A four-state model of the B–P spin correlation in triplet BP, bounded by hand

BP has a bond of 1.74 Å, with z pointing from B to P. Take the Coulomb Hamiltonian Ĥ of 8 electrons (12 more are frozen) in 8 orbitals: 5σ² 6σ² 2π³ 7σ¹ of Hartree–Fock (ROHF) in cc-pVTZ, and the 3 virtual combinations closest to the STO-3G space. A is the B–P spin correlation, the scalar product of the valence spins on the two atoms. Atomic orbitals are the valence STO-3G functions, projected on the active orbitals and Löwdin-orthogonalized.

Keep only the ROHF determinant Φ and the normalized parts 2π² → 3π² of ĤΦ, 2π → 3π of AΦ and 6σ 2π → 3π 8σ of ĤΦ. In that order, rounding defines a finite model. With rows separated by semicolons, the energy above Φ's, in 0.01 Eh, is
H = [0, 13, 1, 11; 13, 76, −10, 12; 1, −10, 29, −3; 11, 12, −3, 125],
and A = −0.4878 + 0.01B, with
B = [0, 24, 31, 2; 24, 6, −14, −1; 31, −14, −6, −4; 2, −1, −4, 24].
Enclose ⟨B⟩ in the lowest eigenvector ψ of H, whose eigenvalue is E₀. Bounds are rounded outwards.

The bounds on s² and 2sΔ, and the second proof's energy U, are rounded up before they are used. Widths and the percentage come from the printed numbers.

Without its first row and column, H has Gershgorin discs that start at 76 − 10 − 12 = 54, 29 − 10 − 3 = 16 and 125 − 12 − 3 = 110. By interlacing, its second eigenvalue is at least β = 16. The discs of B give −57 ≤ B ≤ 57. A trial vector with mean energy U and variance σ² is within an angle of ψ whose sine s obeys s² ≤ σ²/(σ² + (β − U)²). If B has mean b and variance Δ² in it, splitting ψ along and across it gives b − 2sΔ − s²(b + 57) ≤ ⟨B⟩ ≤ b + 2sΔ + s²(57 − b).

Φ itself has U = b = 0, σ² = 13² + 1² + 11² = 291 and Δ² = 24² + 31² + 2² = 1541. So s² ≤ 291/(291 + 16²) ≈ 0.532, 2sΔ ≤ 57.3, and ⟨B⟩ lies in [−88, 88].

First-order perturbation theory gives (1, −13/76, −1/29, −11/125), and 20 times that rounds to v = (20, −3, −1, −2). Then v·v = 414, Hv = (−62, 18, 27, −63) and Bv = (−107, 478, 676, −1), so U = −1195/414 ≈ −2.8865, σ² = 8866/414 − U² ≈ 13.084, b = −4248/414 ≈ −10.261 and Δ² = 696910/414 − b² ≈ 1578. So s² ≤ 13.084/(13.084 + 18.886²) ≈ 0.0354, 2sΔ ≤ 15.0, and ⟨B⟩ lies in [−27, 8].

Correcting each entry but the first by its residual over H_ii − U gives (20, −3 − 9.3/78.9, −1 − 24.1/31.9, −2 + 68.8/127.9), and 5 times that rounds to v = (100, −16, −9, −7). Then v·v = 10386, Hv = (−294, 90, 20, 60) and Bv = (−677, 2437, 3406, 84), so U = −31440/10386 ≈ −3.027152, σ² = 98536/10386 − U² ≈ 0.32374, b = −137934/10386 ≈ −13.281 and Δ² = 18005190/10386 − b² ≈ 1557. So s² ≤ 0.32374/(0.32374 + 19.027²) ≈ 0.000894, 2sΔ ≤ 2.36, and ⟨B⟩ lies in [−15.7, −10.8].

A second proof needs no gap. If H + λB − L is positive, its mean in ψ gives λ⟨B⟩ ≥ L − E₀ ≥ L − U, with U = −3.0271 from the last v. Each L is just under the lowest eigenvalue of H + λB, found numerically, at the best of 12 round λ of each sign. For λ = 0.01 and L = −3.1692 that matrix is [3.1692, 13.24, 1.31, 11.02; 13.24, 79.2292, −10.14, 11.99; 1.31, −10.14, 32.1092, −3.04; 11.02, 11.99, −3.04, 128.4092]. Eliminating from the last row up, exactly but shown rounded, leaves [2.22347, 12.21103, 1.57089; 12.21103, 78.10965, −9.85614; 1.57089, −9.85614, 32.03723], then [2.14644, 12.6943; 12.6943, 75.07744], and finally 2.14644 − 12.6943²/75.07744 ≈ 6×10⁻⁵. All pivots are positive, so ⟨B⟩ ≥ (−3.1692 + 3.0271)/0.01 = −14.21.

For λ = −0.01 and L = −2.9002 that matrix is [2.9002, 12.76, 0.69, 10.98; 12.76, 78.8402, −9.86, 12.01; 0.69, −9.86, 31.9602, −2.96; 10.98, 12.01, −2.96, 127.6602]. Eliminating from the last row up, exactly but shown rounded, leaves [1.95581, 11.72702, 0.94459; 11.72702, 77.71032, −9.58153; 0.94459, −9.58153, 31.89157], then [1.92784, 12.01082; 12.01082, 74.83164], and finally 1.92784 − 12.01082²/74.83164 ≈ 5×10⁻⁵. All pivots are positive, so ⟨B⟩ ≤ (−2.9002 + 3.0271)/(−0.01) = −12.69.

The second proof's interval is 3.2 times narrower than the first proof's best. Together they put ⟨B⟩ in [−14.21, −12.69], and this model's ⟨A⟩ in [−0.6299, −0.6147]. Diagonalization (uncertified) gives E₀ = −3.0301, a second eigenvalue of 27.4 against β = 16, and ⟨B⟩ = −13.451, of whose size the width is 11%. With all ³B₂ states of these orbitals, ⟨A⟩ would be −0.708; the bounds cover neither the truncation nor the rounding.